Weighted clusters for the spin-1/2 XXZ model on the square-kagome lattice, J = (−0.2, −1), Δ = −1.5

Spins 1/2 sit on the infinite square-kagome lattice (corner-sharing triangles around squares and octagons). Its 2D cell has six sites (A1, A2, B1 to B4), and B2(0,1) is B2 shifted by (0,1) cells. Each cell's twelve bonds form two symmetry classes:
class 1, J₁ = −0.2: A1–B1, A1–B2(0,1), A1–B3, A1–B4(0,1), A2–B1(−1,0), A2–B2(−1,0), A2–B3, A2–B4 (making a connected net)
class 2, J₂ = −1: B1–B2, B1–B3, B2–B4, B3–B4 (making squares)
H = Σ J (SˣᵢSˣⱼ + SʸᵢSʸⱼ + Δ SᶻᵢSᶻⱼ) counts each bond once, with Δ = −1.5 and ħ = 1. Bound the ground-state energy per site, e.

Bounds are rounded outwards (lower ones down, upper ones up). Gaps and percentages come from the printed numbers.

Let t₁, t₂ be the means of ⟨SˣSˣ + SʸSʸ⟩ over each class and z₁, z₂ those of ⟨SᶻSᶻ⟩ over each class. Then e = −(4/15)t₁ − (2/3)t₂ + 0.4 z₁ + z₂. One bond splits by its total Sᶻ, with levels −0.175, 0.025, 0.075 in class 1; −0.875, 0.125, 0.375 in class 2. Term by term, e ≥ −(4/3) × 0.175 − (2/3) × 0.875 > −0.8167.

Any state bounds e from above. These repeat a unit along the given cell vectors, perhaps with commuting or disjoint gates on top, so that interval arithmetic can evaluate them on the infinite lattice.
optimized unit | repeated by | e ≤
six unentangled spins | (1,0) (0,1) | −0.2633
six spins with 12 commuting gates exp(−iθSᶻSᶻ), one a bond, in local axes | (1,0) (0,1) | −0.3642
one 12-site cluster | (1,1) (1,−1) | −0.4079
one 12-site cluster joined by three 3-site gates | (1,1) (1,−1) | −0.4103

For Anderson's cluster bound, spread one cell's total couplings, −1.6 for t₁, −4 for t₂, 2.4 for z₁ and 6 for z₂, over the matching terms in a cluster, to make an operator W. Averaged over its symmetry copies, ⟨W⟩ = 6e in the ground state, so e ≥ λ/6 for its lowest eigenvalue λ. The weights can be tuned, and other terms added with weights that cancel over equivalent places, since neither changes that average. These are six of 50 clusters tried with tuned weights, each the best trade-off of bound and simplicity in its size range, except IV, picked as a weaker contrast:
I, B1 with its four neighbours: B1, B2, B3, A1, A2(1,0)
II, a triangle with four of its six neighbours: A1, B1, B3, B2, B4, A2, A2(1,0)
III, a class-2 square with its four neighbours: B1, B2, B4, B3, A1, A2, A1(0,−1), A2(1,0)
IV, A1 with its four neighbours and four further sites: A1, B1, B3, B2(0,1), B4(0,1), B2, B4, B1(0,1), B3(0,1)
V, a triangle with its six neighbours and three further sites: A1, B1, B3, B2, B4, A1(0,−1), A2, A2(1,0), B2(0,1), B4(0,1), B1(0,−1), B3(0,−1)
VI, B1 with its four neighbours and nine further sites: B1, B2, B3, B4, A1, A2(1,0), A2, A1(0,−1), B2(0,1), B3(1,0), B4(1,0), B4(0,1), A1(1,0), A2(1,1)

The table has certified lower bounds on e, with the number of free weights in brackets. The gap is from a row's best bound to the best trial state's energy, relative to that energy's magnitude, 0.4103.
cluster | sites | bonds by class | equal weights | tuned weights | added pair terms | added four-site terms | gap | seconds
I | 5 | 4+2 | −0.4515 | −0.4197 (2) | none free | none free | 2.3% | 0.1
II | 7 | 6+4 | −0.4165 | −0.4147 (8) | −0.4144 (12) | −0.4142 (93) | 0.95% | 0.6
III | 8 | 8+4 | −0.4142 | none free | none free | none free | 0.95% | 0.3
IV | 9 | 4+8 | −0.4288 | −0.4210 (4) | none free | −0.4210 (7) | 2.6% | 1
V | 12 | 12+6 | −0.4744 | −0.4138 (8) | −0.4138 (12) | not run | 0.85% | 2
VI | 14 | 14+6 | −0.4725 | −0.4138 (16) | −0.4125 (56) | not run | 0.54% | 47
On VI, tuned weights close 94% of the gap from −0.4725 and added pair terms 2.1%. The 8 sites of III beat the 9 of IV by 0.0068.

Number the sites of III from 1 to 8. Equal weights put −0.2 for t₁ on 1–5, 1–8, 2–7, 2–8, 3–6, 3–7, 4–5, 4–6; −1 for t₂ on 1–2, 1–4, 2–3, 3–4; 0.3 for z₁ on 1–5, 1–8, 2–7, 2–8, 3–6, 3–7, 4–5, 4–6; 1.5 for z₂ on 1–2, 1–4, 2–3, 3–4. For total Sᶻ = 0, 1, 2, 3, 4, W's lowest levels are −2.4848, −2.4629, −2.3920, −0.7159, 2.1000. Interval Cholesky factorization proves W ≥ −2.4848, so e ≥ −0.4142.

The best lower bound is the table's entry for VI with added pair terms, whose certificate isn't printed. So −0.4125 ≤ e ≤ −0.4103, which is 0.1470 to 0.1492 below the unentangled state's −0.2633. Diagonalizing 12 sites with periods (1,1) (1,−1) gives an uncertified −0.4137, which the lower bound rules out for the infinite lattice.
uncertified mean | optimum of cluster VI | best trial state | difference × coefficient in e
t₁ | 0.1358 | 0.1231 | 0.0034
t₂ | 0.3104 | 0.3105 | −0.0001
z₁ | −0.0135 | −0.0112 | 0.0009
z₂ | −0.1639 | −0.1660 | −0.0021
The last column adds up to 0.0021, which differs from cluster VI's gap of 0.0022 owing to rounding.

Retuning cluster V, without added terms, at other values of Δ gives these bounds, beside its uncertified means:
Δ | e ≥ | t₁ | t₂ | z₁ | z₂
−3 | −0.6056 | 0.08 | 0.25 | −0.01 | −0.21
−2.5 | −0.5373 | 0.09 | 0.27 | −0.01 | −0.20
−2 | −0.4730 | 0.12 | 0.29 | −0.01 | −0.18
−1 | −0.3611 | 0.18 | 0.32 | −0.02 | −0.14
−0.5 | −0.3161 | 0.21 | 0.33 | −0.02 | −0.11
0.5 | −0.2516 | 0.26 | 0.31 | −0.03 | −0.06
Used as a trial state at another Δ, the original ground state has energy e + (−(4/15)z₁ − (2/3)z₂)(Δ + 1.5), which can't be below that row's bound. Since e ≤ −0.4103, Δ = −1 gives (4/15)z₁ + (2/3)z₂ ≤ (−0.3611 + 0.4103)/(−0.5) ≤ −0.098 and Δ = −2 gives (4/15)z₁ + (2/3)z₂ ≥ (−0.4730 + 0.4103)/0.5 ≥ −0.126.